A moment bootstrap for the t–J–V model on a two-dimensional net with four-rings and two sites per cell at n = 2/3

Spin-½ electrons move on an infinite two-dimensional lattice with sites A and B in each cell, and the operators c are projected so that no site is doubly occupied. Each cell's bonds, with the far end's cell offset in brackets, are of two types:
  α: A–B, A–B(0,1)
  β: B–B(1,0), B–B(1,1)
Coordination numbers are 2 for A, and 6 for B.

  H = Σ_bonds [−t T_ij + V n_i n_j + J(S_i·S_j − (1/4) n_i n_j)],

with T_ij = Σ_σ (c†_iσ c_jσ + h.c.), n_i = n_i↑ + n_i↓ and S_i the spin at i. Here t = 1, V = 3 and J = 1.5. There are n = 2/3 electrons per site, or 4/3 per cell, and e is the ground-state energy per site. Which families of operators raise the lower bound on e most?

Bounds on e are rounded outwards (lower ones down, upper ones up). Gaps and percentages come from the rounded bounds.

For any operators O_a, the matrix ⟨O_a† O_b⟩ is positive semidefinite. The expectation values (moments) of a ground state averaged over the symmetries of H obey this. So the least energy of all symmetric moments that do, and that have the given density, is a lower bound, which a sum of squares certifies. Sites are named by position, so B10 is site B of cell (1,0). The equations of motion
  [c↑(A00), H] = −[c↑(B00) + c↑(B01)] + 2.625 [n(B00) + n(B01)] c↑(A00) + 0.75([S(B00) + S(B01)]·σ c(A00))↑ + 0.5 n(A00) [c↑(B00) + c↑(B01)] − (S(A00)·σ [c(B00) + c(B01)])↑,
  [c↑(B11), H] = −[c↑(B00) + c↑(B01) + c↑(A10) + c↑(A11) + c↑(B21) + c↑(B22)] + 2.625 [n(B00) + n(B01) + n(A10) + n(A11) + n(B21) + n(B22)] c↑(B11) + 0.75([S(B00) + S(B01) + S(A10) + S(A11) + S(B21) + S(B22)]·σ c(B11))↑ + 0.5 n(B11) [c↑(B00) + c↑(B01) + c↑(A10) + c↑(A11) + c↑(B21) + c↑(B22)] − (S(B11)·σ [c(B00) + c(B01) + c(A10) + c(A11) + c(B21) + c(B22)])↑
suggest which O to try, with σ the Pauli matrices.

Positive density matrices on single bonds, kept throughout, give e ≥ −1.0774. At that optimum the amplitudes g = ⟨c†_i↑ c_j↑⟩ around site B have Σg² = 2 × 0.1443² + 4 × 0.2500² ≈ 0.292, above Pauli's limit ⟨n↑⟩(1 − ⟨n↑⟩) = 0.250 × 0.750 ≈ 0.188. Operators are taken from windows: those of radius 0 to 3, counted in bonds, around the site A00 hold 1, 3, 11 and 29 sites. Taking as O every c_i and c†_i in the largest window gives −0.5140. That optimum has Σg² = 2 × 0.144² + 4 × 0.109² ≈ 0.089. The site is empty, spin up or spin down with probabilities 0.500, 0.250 and 0.250, and Cauchy–Schwarz limits Σg² to 0.500 × 0.250 ≈ 0.125. With windows of radius 0, 1, 2 and 3 this bound is −1.0774, −1.0774, −0.5683 and −0.5140.

Upper bounds come from trial states. Uncorrelated sites, filled at random, have energy 7/3. A Fermi sea with one fixed spin direction on each site in a tripled cell (a net spin of 0.17 per site, densities that differ by up to 0.80 on equivalent sites) gives e ≤ 0.5584. Separate strips holding 7/8 of the bonds, in matrix-product states of bond dimension 120, give e ≤ 0.4625. A gap is the distance from a lower bound to 0.4625, relative to the energy 7/3 − 0.4625 ≈ 1.8708 gained over the uncorrelated sites.

Each round now tries every remaining family and keeps the best. One-site operators fill the window of radius 3, and the others that of radius 2, which has 12 bonds. Here a pair i, j is a bond; a triple i, j, k is any three connected sites; l is two bonds from i; ñ_i = n_i − 2/3. Adjoints and all spin components are included. The 5-site ρ is the density matrix of the sites B00 A10 B10 B11 B21. A ground state also has ⟨[H, O]⟩ = 0, which is tried for number-conserving O of low degree whose equation needs no new moments. Trials above a size limit were skipped. Each entry is the rise of the rounded lower bound, in percent of the distance 0.9765 from −0.5140 to the upper bound, and 0 stands for anything under 0.05.
family | new moments at first | round 1 | round 2 | round 3 | round 4 | round 5 | round 6
{n_i, S_i, c†_i c_j} | 224 | 23.5 | 4.7 | 7.6 | 1.1 | 0.1 | 0.2
c_i c_j | 36 | 5.8 | 0 | 0 | 0 | 0 | 0
ñ_i c_j | 140 | 32.6 | 4.7 | 11.4 | kept | kept | kept
S_i c_j | 182 | 29.8 | 6.0 | kept | kept | kept | kept
S_i S_j | 44 | 0 | 0 | 0 | 0 | 0 | 0
ñ_i ñ_j c_k | 1120 | 29.0 | 5.5 | not tried | not tried | not tried | not tried
c_i c_j c_k | 758 | 0 | 0 | 0 | 0.2 | not tried | not tried
c†_i c_l | 236 | 0 | 0 | 0 | 0 | 0 | 0
ñ_i c_l | 398 | 0 | 0.8 | 4.9 | 2.4 | kept | kept
5-site ρ | 193 | 45.4 | kept | kept | kept | kept | kept
⟨[H, O]⟩ = 0 | 0 | no equations | no equations | no equations | 0.4 | 0.3 | kept
Once S_i c_j is in, the gain from ñ_i c_j grows from 4.7% to 11.4%. Once S_i c_j is in, the gain from ñ_i c_l grows from 0.8% to 4.9%. Most of what ñ_i c_j offered in round 1 is also supplied by 5-site ρ. Most of what S_i c_j offered in round 1 is also supplied by 5-site ρ.

In the ladder each row adds to those above it. The last columns are some uncertified means at one optimum. Sums and limits use their unrounded values.
added | moments | largest matrix | seconds for this solve alone | lower bound | gap | T_ij on α | S_i·S_j on α | T_ij on β | S_i·S_j on β | n_i n_j on β | Σg² | its Cauchy–Schwarz limit
bonds only | 8 | 2 | <0.1 | −1.0774 | 82% | 0.577 | −0.250 | 1.000 | 0.000 | 0.000 | 0.292 | 0.125
c_i | 47 | 29 | <0.1 | −0.5140 | 52% | 0.577 | −0.250 | 0.437 | 0.000 | 0.000 | 0.089 | 0.125
5-site ρ | 240 | 30 | 0.2 | −0.0705 | 28% | 0.296 | −0.186 | 0.489 | −0.021 | 0.049 | 0.071 | 0.120
S_i c_j | 392 | 53 | 0.3 | −0.0121 | 25% | 0.304 | −0.172 | 0.424 | −0.009 | 0.034 | 0.057 | 0.122
ñ_i c_j | 566 | 77 | 0.7 | 0.0989 | 19% | 0.263 | −0.172 | 0.362 | −0.011 | 0.040 | 0.041 | 0.120
ñ_i c_l | 1242 | 133 | 4 | 0.1227 | 18% | 0.260 | −0.171 | 0.352 | −0.013 | 0.046 | 0.039 | 0.120
⟨[H, O]⟩ = 0 | 1242 | 133 | 3 | 0.1256 | 18% | 0.240 | −0.172 | 0.353 | −0.011 | 0.040 | 0.038 | 0.119
{n_i, S_i, c†_i c_j} | 1392 | 133 | 4 | 0.1280 | 18% | 0.236 | −0.171 | 0.353 | −0.011 | 0.039 | 0.038 | 0.119

From the bound 0.1280 after round 6, leaving out S_i c_j costs 0.1097; c_i costs 0.1074; ñ_i c_j costs 0.0382; ñ_i c_l costs 0.0142; 5-site ρ costs 0.0130; ⟨[H, O]⟩ = 0 costs 0.0040; {n_i, S_i, c†_i c_j} costs 0.0024.

The gap 0.3345 of the best bound splits among the terms of H by the difference of their uncertified means:
term | coefficient per site | mean in the bound | in the best trial state | part of the gap
T_ij on α bonds | −1 | 0.2357 | 0.1508 | 0.085
S_i·S_j on α bonds | 1.5 | −0.1714 | −0.1344 | 0.056
n_i n_j on α bonds | 2.625 | 0.3386 | 0.3393 | 0.002
T_ij on β bonds | −1 | 0.3533 | 0.2102 | 0.143
S_i·S_j on β bonds | 1.5 | −0.0114 | −0.0068 | 0.007
n_i n_j on β bonds | 2.625 | 0.0390 | 0.0551 | 0.042

Result: 0.1280 ≤ e ≤ 0.4625, a gap of 18%. The best mean-field energy found, 0.5584, is too high by 0.0959 to 0.4304.